A local average in the lattice gas with at most two particles to a bond on the martini lattice

The infinite martini lattice has sites A, B, C and D in each cell (x,y). The bonds are A–B, A–C, A–D(0,−1), B–C, B–D(−1,0), C–D and their translates, where a bare letter means cell 0. Each site holds n = 0 to 2 particles, and cᵢⱼ is 1 if nᵢ + nⱼ > 2 and otherwise 0. The Boltzmann weight has a factor (1 − cᵢⱼ) for each bond and 6^nᵢ for each site. Bound ⟨nᵢ⟩ on site A, averaged over the lattice's symmetries, in any periodic Gibbs state.

Bounds are rounded outwards (lower ones down, upper ones up), and the gaps between them come from the printed numbers.

Averaging over lattice symmetries keeps a state Gibbs. In a Gibbs state any finite set of free sites has Boltzmann probabilities given its boundary (the Dobrushin–Lanford–Ruelle equations), but the boundary's distribution is unknown. So any quantity's average lies between its least and greatest conditional mean, and terms that average to zero by symmetry may be added to it first. The tables give these conditional means, with one boundary state for each distinct row of means, and in each ⟨X⟩ is the wanted average. Boundary states that break an exclusion, or leave the free sites no allowed state, cannot occur and are left out.

Let site 0 = A be free, with the boundary 1 = B, 2 = C, 3 = D(0,−1). Take X = n₀, Y = n₀², V = (n₁² + n₂²)/2 and W = (n₁ + n₂)/2. By symmetry ⟨Y⟩ = ⟨V⟩ and ⟨X⟩ = ⟨W⟩.
boundary | odds 0:1:2 | X | Y | V | W | X − (X − W) | X − (3/5)(Y − V) + (3/5)(X − W)
000 | 1:6:36 | 78/43 | 150/43 | 0 | 0 | 0 | 0.809
001 | 1:6:0 | 6/7 | 6/7 | 0 | 0 | 0 | 6/7
002 | 1:0:0 | 0 | 0 | 0 | 0 | 0 | 0
010 | 1:6:0 | 6/7 | 6/7 | 1/2 | 1/2 | 0.500 | 6/7
012 | 1:0:0 | 0 | 0 | 1/2 | 1/2 | 0.500 | 0
020 | 1:0:0 | 0 | 0 | 2 | 1 | 1.000 | 0.600
110 | 1:6:0 | 6/7 | 6/7 | 1 | 1 | 1.000 | 6/7
112 | 1:0:0 | 0 | 0 | 1 | 1 | 1.000 | 0
X − (X − W) is least at 000, 001 and 002, so ⟨X⟩ ≥ 0. X − (3/5)(Y − V) + (3/5)(X − W) is greatest at 001, 010 and 110, so ⟨X⟩ ≤ 6/7.

Let sites 0 = D(0,−1) and 1 = A be free, with the boundary 2 = B(1,−1), 3 = C(0,−1), 4 = B, 5 = C. Take X = n₁, Y = n₁², V = (n₄² + n₅²)/2 and W = (n₄ + n₅)/2. By symmetry ⟨Y⟩ = ⟨V⟩ and ⟨X⟩ = ⟨W⟩.
boundary | odds 00:01:02:10:11:20 | X | Y | V | W | X − (1/12)(Y − V) − (1/3)(X − W) | X − (3/5)(Y − V) + (3/5)(X − W)
0000 | 1:6:36:6:36:36 | 114/121 | 186/121 | 0 | 0 | 0.500 | 0.585
0001 | 1:6:0:6:36:36 | 42/85 | 42/85 | 1/2 | 1/2 | 1013/2040 | 0.494
0002 | 1:0:0:6:0:36 | 0 | 0 | 2 | 1 | 0.500 | 0.600
0011 | 1:6:0:6:36:36 | 42/85 | 42/85 | 1 | 1 | 0.705 | 0.494
0100 | 1:6:36:6:36:0 | 114/85 | 186/85 | 0 | 0 | 0.712 | 0.833
0101 | 1:6:0:6:36:0 | 6/7 | 6/7 | 1/2 | 1/2 | 0.708 | 6/7
0111 | 1:6:0:6:36:0 | 6/7 | 6/7 | 1 | 1 | 0.917 | 6/7
0200 | 1:6:36:0:0:0 | 78/43 | 150/43 | 0 | 0 | 0.919 | 0.809
X − (1/12)(Y − V) − (1/3)(X − W) is least at 0001, so ⟨X⟩ ≥ 1013/2040. X − (3/5)(Y − V) + (3/5)(X − W) is greatest at 0101 and 0111, so ⟨X⟩ ≤ 6/7.

Using every such identity gives a linear program for the boundary states' probabilities. Each row below adds one set of free sites, which replaces any that it contains. Gaps are relative to |⟨nᵢ⟩|, which is 0.826 at the last row's midpoint.
region added | unknowns | ⟨nᵢ⟩ ≥ | ⟨nᵢ⟩ ≤ | gap | time
each single site | 22 | 0.159 | 0.858 | 85% | <0.01 s
A, B | 28 | 0.292 | 0.849 | 67% | <0.01 s
D(0,−1), A | 48 | 0.799 | 0.837 | 4.6% | 0.01 s
A, B, C | 40 | 0.807 | 0.837 | 3.6% | <0.01 s
D(−1,0), A, B | 91 | 0.808 | 0.832 | 2.9% | 0.02 s
D(−1,0), A, B, C | 45 | 0.810 | 0.832 | 2.7% | <0.01 s
D(0,−1), A(1,−1), B(1,−1), A, B | 180 | 0.812 | 0.830 | 2.2% | 0.07 s
D(0,−1), A(1,−1), B(1,−1), A, B, C | 243 | 0.8230 | 0.8284 | 0.65% | 0.3 s
D(0,−1), A(1,−1), B(1,−1), C(1,−1), A, B, C | 135 | 0.8230 | 0.8282 | 0.63% | 0.1 s

In row 7, the range is [0.167, 1.814] from one region and its own symmetries alone, [0.775, 0.835] with identities between single sites and [0.812, 0.830] with those between pairs. The largest shifts, in total variation, that each neighbour alone can cause in a site's distribution sum to as much as 3×42/43 ≈ 2.93, so Dobrushin's criterion does not apply. With the weight 6^(nᵢ) changed to w^(nᵢ), row 7 gives [0.670, 0.677] at w = 5/2, [0.750, 0.762] at w = 4, [0.876, 0.895] at w = 10 and [0.934, 0.949] at w = 20.